A two-dimensional donor with Rashba and Dresselhaus couplings, in a Zeeman field

In effective atomic units, H = ½p² + 1.25σ_xp_y − 0.75σ_yp_x − ½σ_z − 1/r, with Pauli matrices σ. The Rashba and Dresselhaus constants are 1 and 0.25, with x along [110]. Enclose E, the second level with J_z = L_z + σ_z/2 ≡ 1/2 mod 2, in the 2D continuum.

Bounds, including intermediate ones, are rounded outwards (lower ones down, upper ones up), and each ε up to which W ≥ 0 is proved is rounded down. Gaps and percentages come from the printed numbers.

Without the attraction, H₀ has the lowest band ½p² − √((1.25p_y)² + (0.75p_x)² + 0.5²). At its minimum the spin makes an angle with the field whose cosine is 0.32, and the energy is E₀ = −1.25²/2 − 0.5²/3.125 = −0.86125.

Giving 0.175p² to the attraction puts its second level in this sector, n = 3/2, at −(2/9)/0.35. Then the band of H₀ − 0.175p² starts at −1.25²/1.3 − 0.65·0.5²/3.125 ≥ −1.2540. Together, E ≥ −1.8890.

To prove E ≥ ε, show that H − ε has at most one negative eigenvalue. For a share t of the kinetic energy, write H − ε = [t(p² + λ²)/2 − 1/r] + W. The bracket is diagonal in the Sturmians, which are Coulomb functions with the common exponent λ and ⟨1/r⟩ = 1. Its entries are tλn − 1, with n = radial nodes + |m| + ½, so only the first few are negative. If W ≥ 0, then W ≥ WP(PWP)⁻¹PW for any projector P (Aronszajn), and with P on a few Sturmians that leaves a finite matrix.

Now P takes all Sturmians with n ≤ N. The upper bound is Rayleigh–Ritz's in the same shells, with its own λ, and both are checked in interval arithmetic.
N | functions | λ | t | lower | upper | gap/binding | seconds, given λ
3/2 | 4 | 1.5 | 0.33 | −1.60 | −0.72 | 2.5 | 0.009
5/2 | 9 | 1.5 | 0.25 | −1.39 | −1.07 | 0.91 | 0.009
9/2 | 25 | 1.5 | 0.19 | −1.245 | −1.193 | 0.15 | 0.01
13/2 | 49 | 1.5 | 0.178 | −1.2184 | −1.2116 | 0.019 | 0.02
19/2 | 100 | 1.5 | 0.177 | −1.214632 | −1.21439 | 6.8e-4 | 0.03
27/2 | 196 | 1.5 | 0.177 | −1.21454008 | −1.2145380 | 5.9e-6 | 0.07
39/2 | 400 | 1.5 | 0.17 | −1.2145393699 | −1.2145393685 | 4.0e-9 | 0.2
The binding energy obeys 0.3532893685 ≤ E₀ − E ≤ 0.3532893699, and relative gaps use its lower end. The earlier lower bound falls short of the best upper one by 191% (shared kinetic energy).

Keeping only the lowest angular momenta, at N = 19/2 and the same λ, with t searched afresh:
max abs(m) | its weight in ψ at N = 39/2 (uncertified) | lower | upper
0 | 0.1552 | −1.98 | −0.72
1 | 0.2631 | −1.51 | −1.06
2 | 0.4156 | −1.36 | −1.148
3 | 0.0710 | −1.266 | −1.174
4 | 0.0774 | −1.233 | −1.2064

At N = 19/2 and λ = 1.5, a small t leaves more Sturmians with tλn < 1, and a large t makes W ≥ 0 fail sooner:
t | 1/(tλ) | W ≥ 0 is proved up to ε = | lower
0.02 | 33.3 | −0.8981 | none found
0.04 | 16.7 | −0.9357 | none found
0.1 | 6.67 | −1.0526 | −1.21541
0.177 | 3.77 | −1.2143 | −1.214632
0.35 | 1.90 | −1.6477 | −1.648

The best Ritz function's moments (uncertified) are ⟨1/r⟩ ≈ 0.637, ⟨r⟩ ≈ 2.03, ⟨σ_xp_y⟩ ≈ −1.01, ⟨σ_yp_x⟩ ≈ 0.280 and ⟨σ_z⟩ ≈ 0.314.

Other levels, bounded the same way:
sector | level | lower | upper | level − E ≥ | ≤
J_z ≡ −1/2 mod 2 | 1 | −2.71552 | −2.71537 | −1.50099 | −1.50083
J_z ≡ 1/2 mod 2 | 1 | −3.28694 | −3.28689 | −2.07241 | −2.07235

Varying the Zeeman field:
Zeeman field | E₀ | binding at least | at most
0 | −0.78125 | 0.37420 | 0.37421
0.25 | −0.80125 | 0.36042 | 0.36043
0.5 | −0.86125 | 0.35328 | 0.35329
1 | −1.10125 | 0.38497 | 0.38500
2 | −2 | 0.34860 | 0.34861
So the binding energy isn't monotonic in it.